Cluster expansion of a lattice gas on the tetragonal lattice of chains: how to share the energy among clusters

The infinite tetragonal lattice of chains consists of the integer points (x, y, z), with metric R² = 3x² + 3y² + z². Each site has an occupation n = 0 or 1, and H = Σ V nᵢnⱼ + Σ W nᵢnⱼnₖ − Σ μ nᵢ, counting each pair once, with couplings labelled by symmetry class. W acts on every image of the straight row (0,0,0), (0,0,1), (0,0,2) (1 per site).

class | R² | example | pairs per site
1 | 1 | (0,0,0) to (0,0,1) | 1
2 | 3 | (0,0,0) to (1,0,0) | 2

Bound the ground-state energy per site, E₀, for (V₁, V₂, W, μ) = (5, −1, 1, 8), (5, 1, 1, 13) and (3, −1, 1, 6).

With spatial averages θ = ⟨n⟩, P = ⟨nᵢnⱼ⟩ and T = ⟨nᵢnⱼnₖ⟩, the energy per site is E = V₁P₁ + 2V₂P₂ + WT − μθ. If a cluster's energy ε averages to E over its symmetry images, then E₀ ≥ min ε. Equal shares divide each coefficient by the number of such terms in the cluster. Optimized shares, from a linear program, move weight between terms that are congruent under the lattice's symmetries. Consistent marginals also allow differences of congruent products that are not in H, which average to zero too. Every bound is checked exactly on all states. The clusters need not be nested, and a site's letter also stands for its value.

sites | cluster | terms in θ, P₁, P₂, T | states up to symmetry
5 | a (0,0,−1), b (−1,0,0), c (0,0,0), d (1,0,0), e (0,0,1) | 5, 2, 2, 1 | 18
6 | a (0,0,0), b (1,0,0), c (0,0,1), d (1,0,1), e (0,0,2), f (1,0,2) | 6, 4, 3, 2 | 24
8 | a (0,0,−1), b (1,0,−1), c (0,0,0), d (1,0,0), e (0,0,1), f (1,0,1), g (0,0,2), k (1,0,2) | 8, 6, 4, 4 | 76
12 | a (0,0,0), b (1,0,0), c (0,1,0), d (1,1,0), e (0,0,1), f (1,0,1), g (0,1,1), k (1,1,1), l (0,0,2), m (1,0,2), o (0,1,2), p (1,1,2) | 12, 8, 12, 4 | 378
14 | a (0,0,−2), b (0,0,−1), c (0,−1,0), d (−1,0,0), e (0,0,0), f (1,0,0), g (0,1,0), k (0,−1,1), l (−1,0,1), m (0,0,1), o (1,0,1), p (0,1,1), r (0,0,2), s (0,0,3) | 14, 9, 8, 4 | 1812

The 5-site cluster can be checked by hand. The table below lists its states up to symmetry, with their sums of the terms in θ, P₁, P₂, T, and their energies.
For (5, −1, 1, 8), equal shares for (θ, P₁, P₂, T) are (−8/5, 5/2, −1, 1), which gives ε₁ ≥ −34/5. Adding −(9/10)(a + e) + (8/5)(b + d) − (7/5)c, which averages to 0, gives ε₁′ ≥ −5.
For (5, 1, 1, 13), equal shares are (−13/5, 5/2, 1, 1), which gives ε₂ ≥ −52/5. Adding (7/20)(a + e) + (8/5)(b + d) − (39/10)c, which averages to 0, gives ε₂′ ≥ −13/2.
For (3, −1, 1, 6), equal shares are (−6/5, 3/2, −1, 1), which gives ε₃ ≥ −28/5. Adding −(29/30)(a + e) + (6/5)(b + d) − (7/15)c, which averages to 0, gives ε₃′ ≥ −13/3.

abcde | sums of its terms | 10ε₁ | 2ε₁′ | 10ε₂ | 4ε₂′ | 10ε₃ | 6ε₃′
00000 | 0, 0, 0, 0 | 0 | 0 | 0 | 0 | 0 | 0
00001 | 1, 0, 0, 0 | −16 | −5 | −26 | −9 | −12 | −13
00010 | 1, 0, 0, 0 | −16 | 0 | −26 | −4 | −12 | 0
00011 | 2, 0, 0, 0 | −32 | −5 | −52 | −13 | −24 | −13
00100 | 1, 0, 0, 0 | −16 | −6 | −26 | −26 | −12 | −10
00101 | 2, 1, 0, 0 | −7 | −6 | −27 | −25 | −9 | −14
00110 | 2, 0, 1, 0 | −42 | −8 | −42 | −26 | −34 | −16
00111 | 3, 1, 1, 0 | −33 | −8 | −43 | −25 | −31 | −20
01010 | 2, 0, 0, 0 | −32 | 0 | −52 | −8 | −24 | 0
01011 | 3, 0, 0, 0 | −48 | −5 | −78 | −17 | −36 | −13
01110 | 3, 0, 2, 0 | −68 | −10 | −58 | −26 | −56 | −22
01111 | 4, 1, 2, 0 | −59 | −10 | −59 | −25 | −53 | −26
10001 | 2, 0, 0, 0 | −32 | −10 | −52 | −18 | −24 | −26
10011 | 3, 0, 0, 0 | −48 | −10 | −78 | −22 | −36 | −26
10101 | 3, 2, 0, 1 | 12 | −4 | −18 | −20 | 4 | −12
10111 | 4, 2, 1, 1 | −14 | −6 | −34 | −20 | −18 | −18
11011 | 4, 0, 0, 0 | −64 | −10 | −104 | −26 | −48 | −26
11111 | 5, 2, 2, 1 | −40 | −8 | −50 | −20 | −40 | −24

For (5, −1, 1, 8), take particles only where z ≡ 0 mod 2 (2-site cell, space group P4/mmm). Its moments (θ, P₁, P₂, T) are (1/2, 0, 1/2, 0), so E₀ ≤ −5. The table gives a lowest state of each cluster under equal shares, and its lower bounds. Gaps, in brackets, are relative to the ordering energy (a uniformly random configuration’s energy minus this one’s), −25/8 + 5 = 15/8. Consistent marginals gain nothing over optimized shares on these clusters.

sites | lowest state | equal | optimized
5 | 01110 | −34/5 (96%) | −5
6 | 110011 | −20/3 (89%) | −5
8 | 11001111 | −35/6 (44%) | −5
12 | 111100001111 | −20/3 (89%) | −5
14 | 10111111111101 | −383/63 (58%) | −5

So E₀ = −5. On 5 sites equal shares pick 01110, which, averaged over the cluster's symmetries, gives ⟨b⟩ = 1 but ⟨a⟩ = 0, although these are congruent.

For (5, 1, 1, 13), take particles only where x + y + z ≡ 0 mod 2 (2-site cell, space group I4/mmm). Its moments are (1/2, 0, 0, 0), so E₀ ≤ −13/2. Gaps, in brackets, are relative to the ordering energy, −37/8 + 13/2 = 15/8. Consistent marginals gain nothing over optimized shares on these clusters.

sites | lowest state | equal | optimized
5 | 11011 | −52/5 (208%) | −13/2
6 | 110011 | −22/3 (44%) | −13/2
8 | 11011011 | −85/12 (31%) | −13/2
12 | 111100001111 | −22/3 (44%) | −13/2
14 | 11110111101111 | −164/21 (70%) | −13/2

So E₀ = −13/2. On 5 sites equal shares pick 11011, which gives ⟨c⟩ = 0 but ⟨a⟩ = 1.

For (3, −1, 1, 6), take vacancies only where z ≡ 0 mod 3 (3-site cell, space group P4/mmm). Its moments are (2/3, 1/3, 2/3, 0), so E₀ ≤ −13/3. Gaps, in brackets, are relative to the ordering energy, −21/8 + 13/3 = 41/24. Consistent marginals gain nothing over optimized shares on these clusters.

sites | lowest state | equal | optimized
5 | 01110 | −28/5 (74%) | −13/3
6 | 110011 | −16/3 (59%) | −13/3
8 | 11001111 | −5 (39%) | −13/3
12 | 111100001111 | −16/3 (59%) | −13/3
14 | 10111111111101 | −115/21 (67%) | −13/3

So E₀ = −13/3.

The linear programs for the two largest clusters took 0.2 s on 12 sites and 1 s on 14 sites.